Chiral XY chain with a biquadratic coupling in the potential 0.6(1 − cos x) + 0.2(1 − cos 2x)

An infinite classical chain has planar spins at angles xᵢ, and H = Σ [W(xᵢ₊₁ − xᵢ) + V(xᵢ)], with W(d) = 1 − cos(d − a) + 0.5(1 − cos 2d) and V(x) = 0.6(1 − cos x) + 0.2(1 − cos 2x). Bound the least energy per site, E₀, over all configurations and mean twists, for a = 30°, 65°, 80°, 110°, 130° and 170°.

Bounds are rounded outwards (lower ones down, upper ones up). Gaps come from the printed bounds.

Give the link from x to y the energy W(y − x) + (V(x) + V(y))/2 + u(y) − u(x). For any bounded u the last two terms telescope, so the cheapest link bounds E₀ from below. The symmetry (x, y) → (−y, −x) allows an odd u, so take u = Σ bₘ sin mx, with m = 1 to n. A linear program chooses the bₘ, and interval arithmetic on a refined grid, with a bound on the curvature between its points, proves each minimum. By periodicity only |y − x − a| ≤ π matters.

For a = 30°, the trial state, from a search of periodic ones, has every x = 0°. It gives E₀ ≤ 0.13398, while states with mean steps of 51.4° and 72° lie 592% and 664% higher (such comparisons use unrounded energies, and omit rivals with periods over 7 sites, which can lie closer or slightly lower). With u = 0 a cheapest link runs from about −4° to 4°, and changes sin x by 0.14, which a chain cannot do on average. Percentages are relative to the upper bound.

n | bₘ | lower bound | gap
0 | – | 0.0951 | 29%
1 | 0.5 | 0.13397 | 0.0075%

For a = 65°, the trial state has every x = 0°. It gives E₀ ≤ 0.57739, while states with mean steps of 72° and 51.4° lie 76% and 77% higher. With u = 0 a cheapest link runs from about −9° to 9°, and changes sin x by 0.31.

n | bₘ | lower bound | gap
0 | – | 0.430 | 26%
1 | 0.87 | 0.57714 | 0.043%

For a = 80°, the trial state has every x = 0°. It gives E₀ ≤ 0.82636, while states with mean steps of 72° and 51.4° lie 26% and 34% higher. With u = 0 a cheapest link runs from about −11° to 11°, and changes sin x by 0.38.

n | bₘ | lower bound | gap
0 | – | 0.635 | 23%
1 | 0.627 | 0.8004 | 3.1%
2 | 0.6567, 0.1599 | 0.82633 | 0.0036%

For a = 110°, the trial state takes x = 15.8°, 180°, 344.2° and repeats 360° further on, a mean step of 120°. It gives E₀ ≤ 1.11883, while states with mean steps of 102.9° and 90° lie 0.80% and 1.6% higher. With u = 0 a cheapest link runs from about 2° to 160°, and changes sin x by 0.31. A step is skipped if the linear program's unrounded optimum gains under 0.1% on the step before.

n | bₘ | lower bound | gap
0 | – | 1.0768 | 3.8%
1 | 0.06 | 1.0855 | 3.0%
2 | 0.095, −0.055 | 1.11656 | 0.20%
3 | – | gains under 0.1% | –
5 | – | gains under 0.1% | –
8 | – | gains under 0.1% | –

For a = 130°, the trial state takes x = 0°, 180° and repeats 360° further on, a mean step of 180°. It gives E₀ ≤ 0.95722, while states with mean steps of 154.3° and 144° lie 3.2% and 5.2% higher. With u = 0 a cheapest link runs from about 2° to 166°, and changes sin x by 0.21.

n | bₘ | lower bound | gap
0 | – | 0.850 | 11%
1 | 0.04 | 0.854 | 11%
2 | 0.048, −0.253 | 0.9413 | 1.7%
3 | 0.075, −0.296, −0.021 | 0.95161 | 0.59%
5 | not listed | 0.95719 | 0.0031%

For a = 170°, the trial state takes x = 0°, 180° and repeats 360° further on, a mean step of 180°. It gives E₀ ≤ 0.61520, while states with mean steps of 154.3° and 144° lie 31% and 44% higher. With u = 0 a cheapest link runs from about 0° to 177°, and changes sin x by 0.052.

n | bₘ | lower bound | gap
0 | – | 0.61028 | 0.80%
1 | – | gains under 0.1% | –
2 | 0, −0.1 | 0.61507 | 0.021%

The lower bounds took 4 s.